Weighted Anderson clusters for the spin-(½, 5/2) Heisenberg sawtooth chain

Each cell n ∈ ℤ has spins aₙ and bₙ of lengths ½ and 5/2 (ħ = 1), and

H = Σₙ [aₙ·bₙ + bₙ·aₙ₊₁ + 0.5 aₙ·aₙ₊₁].

Bound the ground-state energy per cell, e, by sharing each coupling among its copies in a finite cluster, equally and then optimally.

Gaps come from the printed, rounded bounds.

If the translates of K add up to H, then e is at least K's lowest level. All bounds are verified and rounded outwards. On the consecutive sites a₁, b₁, a₂, equal shares give

K = a₁·b₁ + b₁·a₂ + (1/2) a₁·a₂.

The sectors of K begin at −3.375 for total spin 3/2 (1 multiplet), −0.875 for 5/2 (2) and 2.625 for 7/2 (1). So e ≥ −3.375.

On the consecutive sites a₁, b₁, a₂, b₂ (written a₁…b₂), equal shares give

K = (1/2) (a₁·b₁ + a₂·b₂ + a₁·a₂) + b₁·a₂.

For total spin 4, with a₁ + b₁ and a₁ + b₁ + a₂ of lengths (2, 3/2), (2, 5/2), (3, 5/2) or (3, 7/2), the matrix is [[−23/8, √2/2, 0, 0], [√2/2, 1/3, √35/24, 0], [0, √35/24, −109/84, √110/14], [0, 0, √110/14, 103/56]]. The lowest sectors of K begin at −2.071 for total spin 1 (4 multiplets), −2.359 for 2 (4), −2.684 for 3 (4) and −3.026 for 4 (4). So e ≥ −3.026.

The lowest multiplet has ⟨a₁·b₁⟩ = −1.75 and ⟨a₂·b₂⟩ = −1.28. To first order, moving part of a positive coupling to a copy with a higher mean raises the level. Optimizing and rounding gives

K = 0.1 a₁·b₁ + 0.9 a₂·b₂ + b₁·a₂ + 0.5 a₁·a₂.

For total spin 4, with a₁ + b₁ and a₁ + b₁ + a₂ of lengths (2, 3/2), (2, 5/2), (3, 5/2) or (3, 7/2), the matrix is [[−99/40, 9√2/10, 0, 0], [9√2/10, 17/15, √35/24, 0], [0, √35/24, −157/84, 9√110/70], [0, 0, 9√110/70, 339/280]]. The lowest sectors of K begin at −1.912 for total spin 2, −2.401 for 3, −2.889 for 4 and −2.841 for 5. So e ≥ −2.889. This cluster's −2.886 in the table below uses the shares before rounding.

Matrix-product states of bond dimension χ give e ≤ −2.8736 (χ = 2) and −2.8737 (χ = 4 to 48). For 7 of the 11 clusters tried, picked by their results, the table has the lower bound with equal shares, that level's total spin, and the bound with optimized shares. A gap is the distance to −2.8737 as a fraction of |e| ≈ 2.8737.

cluster | spins | states | equal shares | total spin | gap | optimized | gap | time
a₁b₁a₂ | 3 | 24 | −3.375 | 3/2 | 17% | −3.375 | 17% | 0.01 s
a₁…b₂ | 4 | 144 | −3.026 | 4 | 5.3% | −2.886 | 0.43% | 0.03 s
a₁…a₃ | 5 | 288 | −3.106 | 7/2 | 8.1% | −2.8806 | 0.24% | 0.04 s
a₁…b₃ | 6 | 1728 | −2.971 | 6 | 3.4% | −2.8777 | 0.14% | 0.1 s
a₁…a₄ | 7 | 3456 | −3.029 | 11/2 | 5.4% | −2.8749 | 0.042% | 0.3 s
b₁…b₄ | 7 | 10368 | −2.8823 | 17/2 | 0.30% | −2.8775 | 0.13% | 0.7 s
a₁…b₄ | 8 | 20736 | −2.944 | 8 | 2.4% | −2.8749 | 0.042% | 5 s

So −2.8749 ≤ e ≤ −2.8737. The lower bound comes from the row a₁…a₄, by a separate certificate that is not printed. Optimized, a₁…a₃ already beats the −2.8823 of seven spins with equal shares. The cluster b₁…b₄, which cuts a₁·b₁, a₁·a₂ on the left and b₄·a₅, a₄·a₅ on the right, leaves an optimized gap of 0.0038, which is 3.2 times the 0.0012 of a₁…a₄, which cuts b₀·a₁, a₀·a₁ on the left and a₄·b₄, a₄·a₅ on the right. On a₁…a₄ optimizing gains 0.1541. With the rest kept equal, reweighting aₙ·bₙ and bₙ·aₙ₊₁ alone recovers 99.5% of the unrounded gain; aₙ·aₙ₊₁ alone, 0.7% (separate gains need not add up).

On a₁…b₄, the rounded shares below, listed from left to right, prove e ≥ −2.8755. This cluster's −2.8749 in the table above uses the shares before rounding. At the optimum, some state of the lowest level gives all copies of a term one mean. The means are uncertified.

term | copies' means at equal shares | new shares | common mean at the optimum | trial state
aₙ·bₙ | −1.75, −1.37, −1.39, −1.43 | 0.04, 0.48, 0.48, 0 | −1.490 | −1.489
bₙ·aₙ₊₁ | −1.56, −1.57, −1.55 | 0.48, 0.48, 0.04 | −1.490 | −1.489
aₙ·aₙ₊₁ | 0.23, 0.20, 0.20 | 0.23, 0.04, 0.23 | 0.210 | 0.207

Periodic rings have the uncertified energies per cell −2.8739 for 3 cells (inside [−2.8749, −2.8737]) and −2.873798 for 4 (inside).

With coupling J on aₙ·aₙ₊₁, the cluster a₁…b₂ has these rounded best shares. The upper bounds use χ ≤ 16.

J | equal-share bound | shares of aₙ·bₙ | e ≥ | e ≤
0.25 | −3.086 | 0.05, 0.95 | −2.942 | −2.925
0.75 | −2.967 | 0.15, 0.85 | −2.843 | −2.822
1 | −2.909 | 0.2, 0.8 | −2.801 | −2.772
1.5 | −2.798 | 0.26, 0.74 | −2.723 | −2.675